A particle in an octomino

A · · B C D
E F G H · ·

A to H are unit squares. Bound the lowest eigenvalue λ of the continuum −∇² in the lettered region, with ψ = 0 on its walls. How much does λ rise when one square is removed?

Bounds, including those on each rise, are rounded outwards (lower ones down, upper ones up). Gaps and rises come from the printed bounds.

Enlarging the region lowers λ, so the enclosing 6×2 box gives λ ≥ π²(1/36 + 1/4) ≥ 2.741. Rounding it into a disc of the same area 8 also lowers it (Faber–Krahn), so λ ≥ 2.4048²π/8 ≥ 2.271. Along a wall-to-wall chord of length ℓ, the kinetic energy is at least π²/ℓ² per unit probability. Summed over the axis-parallel chords through a point, 1/ℓ² is 1/16 + 1/4 = 5/16 in E and H; 1/9 + 1/4 = 13/36 in B; 1/16 + 1 = 17/16 in F and G; 1/9 + 1 = 10/9 in C and D; 1/4 + 1 = 5/4 in A. So λ ≥ 5π²/16 ≥ 3.084.

The inscribed 4×1 rectangle EFGH gives λ ≤ 17π²/16 ≤ 10.49. A better trial state mixes the normalized ground states of four rectangles, each extended by zero: u₁ on EFGH (4×1, level 10.49), u₂ on BCD (3×1, level 10.97), u₃ on AE (1×2, level 12.34) and u₄ on BH (1×2, level 12.34). Where they overlap, (∫uᵢuⱼ, ∫∇uᵢ·∇uⱼ) is (0.144, 0.445) for u₁u₃ and u₁u₄; (0.214, 0.767) for u₂u₄. These are rounded to the safe side, and ψ = 10u₁ + 6u₂ + 3u₃ + 6u₄ has ∫ψ² ≥ 222.328 and ∫|∇ψ|² ≤ 2134.544, so λ ≤ 9.601.

Hersch's method gives each shared edge its own number p, and adds p∫ψ² over that edge to the energy on one side and −p∫ψ² on the other, which changes nothing in total. Each square then separates into intervals with these Robin coefficients at their ends (∞ at walls), and λ is at least the lowest square's level. The table gives each interval's two coefficients and its ground state, with rounded constants and coordinates measured within the square, and adds up the exact levels, each rounded down.

square | x ends: ground state | y ends: ground state | level ≥
A | (∞, ∞): sin(πx) | (−1.7, ∞): sinh(1.55(1−y)) | 9.86 − 2.42 = 7.44
B | (∞, 1.6): sin(2.20x) | (0, ∞): cos(πy/2) | 4.83 + 2.46 = 7.29
C | (−1.6, 1.7): sinh(1.60(1−x) + 1.7) | (∞, ∞): sin(πy) | −2.55 + 9.86 = 7.31
D | (−1.7, ∞): sinh(1.55(1−x)) | (∞, ∞): sin(πy) | −2.42 + 9.86 = 7.44
E | (∞, 0): sin(πx/2) | (∞, 1.7): sin(2.22y) | 2.46 + 4.94 = 7.40
F | (0, −1.4): cosh(1.54x) | (∞, ∞): sin(πy) | −2.36 + 9.86 = 7.50
G | (1.4, −1.6): cosh(1.61x + 1.3) | (∞, ∞): sin(πy) | −2.59 + 9.86 = 7.27
H | (1.6, ∞): sin(2.20(1−x)) | (∞, 0): sin(πy/2) | 4.83 + 2.46 = 7.29

Hence λ ≥ 7.27, set by G. Subdividing tightens this. Each row below uses the optimal p on its grid for the lower bound, and Rayleigh–Ritz with piecewise biquadratic functions for the upper one. Graded parts grow as 1:3:5:… from both ends.

parts per side | numbers p | functions | lower | upper | gap/upper | time
1 | 7 | 15 | 7.30 | 8.78 | 17% | 5 ms
2 equal | 46 | 93 | 7.82 | 8.64 | 9.5% | 10 ms
4 equal | 220 | 441 | 8.18 | 8.56 | 4.4% | 20 ms
8 equal | 952 | 1905 | 8.37 | 8.54 | 2.0% | 80 ms
8 graded | 952 | 1905 | 8.435 | 8.519 | 0.99% | 80 ms
16 graded | 3952 | 7905 | 8.492 | 8.516 | 0.28% | 0.4 s

The certificate's 7.27 closes 77% of the gap between the chords' 3.084 and the upper bound 8.516.

Removing a square can only raise λ. The same method encloses the new level, here for six of the squares, favouring the well-occupied ones, beside the (uncertified) probability that each held before. Rises are measured from [8.492, 8.516].

removed | probability | lower | upper | rise
A | 0.1% | 8.482 | 8.523 | at most 0.37%
B, which cuts off CD | 37% | 9.342 | 9.367 | 9.6% to 11%
C, which cuts off D | 11% | 9.179 | 9.204 | 7.7% to 8.4%
D | 0.6% | 8.537 | 8.579 | 0.24% to 1.1%
G, which cuts off AEF | 12% | 9.380 | 9.407 | 10% to 11%
H, which cuts off BCD | 38% | 9.380 | 9.407 | 10% to 11%